One proton and six neutrons in the 0f7/2 shell with a Gaussian force: bounds on the lowest I = 3/2, T = 5/2 level

One proton and six neutrons occupy one j = 7/2 orbit, a finite basis of 16 states, as in the simplest model of ⁴⁷Sc on a ⁴⁰Ca core. In MeV,
H = −2 n₀ − 1.83 n₁ − 1.58 n₂ − 1.34 n₃ − 1.17 n₄ − 1.09 n₅ − 1.13 n₆ − 1.62 n₇,
where n_J counts the pairs of angular momentum J = 0, …, 7 (isospin 1 for even J, 0 for odd). The pair energies come, scaled and rounded, from an attraction ∝ exp(−r²/μ²) that is the same in all partial waves, with μ = 1.5 in units of the oscillator length. Bound E, the lowest of the two levels with total spin I = 3/2 and isospin T = 5/2.

Bounds are rounded outwards (lower ones down, upper ones up), and the certificate's collected terms down. Gaps and percentages come from the printed numbers.

⟨H⟩ depends only on the mean n_J ≥ 0, so minimizing it under any conditions that every state obeys bounds E from below. There are 7·6/2 = 21 pairs, so E ≥ 21·(−2) = −42. Written as a sum over pairs, T² fixes Y = n₀ + n₂ + n₄ + n₆ at T(T + 1)/2 + 3·7·5/8 = 35/2. Likewise I² fixes X = 2 n₁ + 6 n₂ + 12 n₃ + 20 n₄ + 30 n₅ + 42 n₆ + 56 n₇ at I(I + 1) + 7·5·j(j + 1) = 15/4 + 2205/4 = 555. These sum rules give −33.24, at n₀ = 188/21, n₆ = 359/42 and n₇ = 7/2.

The square of the rank-k multipole operator (k = 2, …, 7) can't be negative. Recoupled into pairs, it is G_k = 7 + 2 Σ R_k(J) n_J ≥ 0, with R_k(J) = −8(−1)^J{7/2 7/2 J; 7/2 7/2 k} (a 6j symbol). The isovector one (k ≥ 1) is G′_k = 21 + 2 (Σ_(J even) − 3 Σ_(J odd)) R_k(J) n_J ≥ 0. The SO(5) quasi-spin Casimir gives n₀ = [(7 − v)(15 − v)/4 + t(t + 1) − 35/4]/8 at seniority v and reduced isospin t. State counting allows (v, t) = (3, 3/2) and (3, 1/2), with n₀ = 7/8 and 1/2, so 1/2 ≤ n₀ ≤ 7/8.

Of these 15 inequalities the minimum violates six. Each step imposes the violated one that raises the bound most. Only the closest runners-up are named, and bounds come from the unrounded minima.
1. G₃ = 7 − (462 n₀ + 286 n₁ + 22 n₂ − 186 n₃ − 202 n₄ + 6 n₅ + 238 n₆ − 98 n₇)/231 is −18.2 there. Imposing G₃ ≥ 0 gives E ≥ −30.19, at n₀ = 3/28, n₂ = 743/72, n₆ ≈ 7.07 and n₇ = 7/2. In its place, n₀ ≤ 7/8 would give −30.45, G₇ (which was −11) would give −30.83 and G′₃ (which was −10) would give −31.76.
2. G₇ = 7 − (12870 n₀ − 10010 n₁ + 6006 n₂ − 2730 n₃ + 910 n₄ − 210 n₅ + 30 n₆ − 2 n₇)/6435 is −2.88 there. Imposing G₇ ≥ 0 gives E ≥ −29.46, at n₁ ≈ 0.724, n₂ ≈ 8.44, n₄ ≈ 1.50, n₆ ≈ 7.56 and n₇ ≈ 2.78. In its place, G′₁ (which was −7.5) would give −29.64, G₄ (which was −3.9) would give −30.17 and n₀ ≥ 1/2 would give −30.18.
3. G₄ = 7 + (1386 n₀ + 506 n₁ − 462 n₂ − 606 n₃ + 154 n₄ + 618 n₅ − 462 n₆ + 98 n₇)/693 is −2.41 there. Imposing G₄ ≥ 0 gives E ≥ −29.41, at n₀ ≈ 0.574, n₁ ≈ 0.760, n₂ ≈ 7.13, n₄ ≈ 2.47, n₆ ≈ 7.33 and n₇ ≈ 2.74. In its place, n₀ ≥ 1/2 would give −29.42.
Now all 15 hold. For a certificate, subtract the conditions with rounded multipliers, collect terms, and give all 21 pairs the lowest coefficient:
H ≥ H − 0.08511 G₃ − 0.2424 G₇ − 0.01926 G₄ − 0.749 (Y − 35/2) − 0.008459 (X − 555)
≥ 15.3748 − 2.1325 n₀ − 2.1327 n₁ − 2.1326 n₂ − 1.5961 n₃ − 2.1327 n₄ − 1.3667 n₅ − 2.1327 n₆ − 2.1327 n₇
≥ 15.3748 − 21·2.1327 ≥ −29.42. The unrounded certificate, which isn't printed, proves the stronger −29.41.
Leaving out one group at a time, the linear program falls to −29.80 without the odd-rank G_k and to −29.42 without the even-rank G_k, and can spare seniority or the G′_k.

Trial states in this sector bound E from above. The best I = 3/2, T = 5/2 vector in 21 determinants (30 ms), with n_J ≈ 0.62, 0.32, 4.15, 1.15, 5.52, 0.44, 7.21, 1.59, gives E ≤ −27.58. (A state of greatest G₂ does as well, to two decimals.) The best vector's excess of 1.84 MeV over −29.42 comes from the certificate's terms (multiplier times value in the unrounded state), led by 0.5366·1.15 for n₃ (34%), 0.2424·2.07 for G₇ (27%), 0.08511·3.97 for G₃ (18%) and 0.766·0.438 for n₅ (18%).

For O of the form a†a†a† (T1) or a†a†a (T2), the three-body terms of O†O + OO† ≥ 0 cancel, which leaves 37 matrix conditions on the n_J, of size ≤ 8. Step 3 violates 15, above all T2 at rank 1/2 and isospin 1/2. That one implies −99 n₀ − 56 n₁ − n₂ + 77 n₃ + 133 n₄ + 17 n₅ − 77 n₆ + 47 n₇ ≥ 0, where step 3 has −214, and this cut alone gives −29.25. With all 37, a minimum (uncertified) has n_J ≈ 0.88, 0.68, 4.96, 0.58, 4.39, 0.07, 7.27, 2.17.
conditions | E ≥ | gap | time
sum rules | −33.24 | 858% | <1 ms
linear program | −29.41 | 277% | 2 ms
+ T1 | −28.79 | 183% | 30 ms
+ T2 | −28.56 | 148% | 60 ms
Gaps to the upper bound are shares of the 0.66 MeV of binding below −26.92, the mean energy of all T = 5/2 states. So −28.56 ≤ E ≤ −27.58 MeV, with the lower bound from the T2 row, whose own certificate isn't printed.

Nearby spins have these numbers of levels, two lower bounds and upper bound.
I | levels | linear program | + T1, T2 | E ≤
1/2 | 1 | −29.38 | −28.26 | −26.92
3/2 | 2 | −29.41 | −28.56 | −27.58
5/2 | 3 | −29.37 | −28.51 | −27.39
7/2 | 3 | −29.31 | −28.56 | −27.93
9/2 | 3 | −29.24 | −28.34 | −27.31
11/2 | 3 | −29.14 | −28.21 | −27.55
13/2 | 2 | −28.90 | −27.85 | −27.16
15/2 | 2 | −28.88 | −27.84 | −27.20
The lowest T = 5/2 level lies at or below −27.93. Run on all 10 possible spins, listed or not, the linear program excludes none. Adding T1 and T2 leaves I ≤ 11/2, the least bound among the rest being −27.85 at I = 13/2.